Sums of squares for a spin-½ chain of period two with XZX, YY and ZZ terms

Each cell n ∈ ℤ has two spins ½, with Pauli matrices (Xₙ, Yₙ, Zₙ) and (X′ₙ, Y′ₙ, Z′ₙ), and

H = Σₙ [−XₙZ′ₙXₙ₊₁ + 1.5 YₙY′ₙ + 0.5 ZₙZ′ₙ].

Bound the ground-state energy per cell, e, by writing H as a constant plus squares.

Bounds are rounded outwards (lower ones down, upper ones up), but values after ≈ are rounded to the nearest. Gaps come from the printed numbers.

Term by term, e ≥ −3. Anticommuting terms do better: (−X₁Z′₁X₂ + 1.5Y₂Y′₂)² = 3.25, which leaves 0.5Z₁Z′₁, so e ≥ −0.5 − √3.25 ≥ −2.303.

A square A†A has a nonnegative mean, and a Pauli string's lies in [−1, 1]. Write ≃ for equality once summed over translates.
A = 9 + 6Y₂Y′₂ + 2Z₂Z′₂ − 4X₁Z′₁X₂ has A†A = 137 − 24X₂X′₂ + 108Y₂Y′₂ + 36Z₂Z′₂ − 72X₁Z′₁X₂ ≃ 137 − 24X₁X′₁ + 108Y₁Y′₁ + 36Z₁Z′₁ − 72X₁Z′₁X₂.
The summand of H is then ≃ (1/72) A†A − 137/72 + (1/3) X₁X′₁, so e ≥ −137/72 − 1/3 = −161/72 ≈ −2.2361.

A better choice:
B = 2Y′₁X₂ + 5iX₂X′₂ − 6iY₂Y′₂ − 2iX₂Z′₂X₃ has B†B = 69 + 60Z₂Z′₂ + 24Y′₁Z₂Y′₂ + 24Z₂X′₂X₃ ≃ 69 + 60Z₁Z′₁ + 24Z₁X′₁X₂ + 24Y′₁Z₂Y′₂.
C = 4Y′₁ + 12iX₂ − 9iX₁Z′₁ − 9Z₂Y′₂ has C†C = 322 + 72X₁X′₁ + 216Y₂Y′₂ − 216X₁Z′₁X₂ − 72Y′₁Z₂Y′₂ ≃ 322 + 72X₁X′₁ + 216Y₁Y′₁ − 216X₁Z′₁X₂ − 72Y′₁Z₂Y′₂.
D = 12X₂ − 6X₁Z′₁ − Z₁X′₁ − 2iY₂Z′₂ + 10iZ₂Y′₂ has D†D = 285 + 12Y₁Y′₁ − 40X₂X′₂ + 240Y₂Y′₂ + 48Z₂Z′₂ − 144X₁Z′₁X₂ − 24Z₁X′₁X₂ ≃ 285 − 40X₁X′₁ + 252Y₁Y′₁ + 48Z₁Z′₁ − 144X₁Z′₁X₂ − 24Z₁X′₁X₂.
The summand of H is then ≃ (1/216) B†B + (1/648) C†C + (1/216) D†D − 173/81 + (2/27) X₁X′₁, so e ≥ −173/81 − 2/27 = −179/81 ≈ −2.2099.

Matrix-product states of bond dimension χ give e ≤ −2.19528 (χ = 2) and −2.195893 (χ = 4 to 32). From its unrounded means, the best has ⟨B†B⟩ = 0.13, ⟨C†C⟩ = 0.89 and ⟨D†D⟩ = 1.36. With their weights these contribute 0.0006 + 0.0014 + 0.0063 = 0.0083 to its excess of about 0.0140 over −179/81, and the leftover strings the rest. The best product state found has −1.500000, which puts the correlation energy at about 0.695893. Gaps to −2.195893 below are fractions of that.

A semidefinite program finds the best squares built from all strings, of limited length, in a window of sites (ordered 1, 1′, 2, …), with leftover terms of H bounded by their size:

most factors | most sites spanned | window | strings | e ≥ | gap | time
1 | 1 | 4 | 13 | −3 | 116% | 0.01 s
1 | 1 | 12 | 37 | −3 | 116% | 0.01 s
2 | 2 | 4 | 40 | −2.1974 | 0.22% | 0.02 s
2 | 2 | 10 | 112 | −2.19652 | 0.090% | 0.03 s
2 | 3 | 6 | 100 | −2.195940 | 0.0068% | 0.03 s
3 | 3 | 4 | 112 | −2.1970 | 0.16% | 0.03 s
3 | 3 | 6 | 208 | −2.195912 | 0.0027% | 0.05 s
2 | 3 | 10 | 184 | −2.195925 | 0.0046% | 0.04 s
3 | 3 | 8 | 304 | −2.195895 | 0.00029% | 0.09 s

So −2.195895 ≤ e ≤ −2.195893. The lower bound comes from the row (3, 3, 8), by a separate certificate that is not printed.

uncertified mean | best row's optimum | trial state
XₙZ′ₙXₙ₊₁ | 0.383 | 0.383
YₙY′ₙ | −0.923 | −0.923
ZₙZ′ₙ | −0.855 | −0.855
XₙX′ₙ | −0.923 | −0.923
ZₙX′ₙXₙ₊₁ | −0.348 | −0.348
Y′ₙZₙ₊₁Y′ₙ₊₁ | −0.383 | −0.383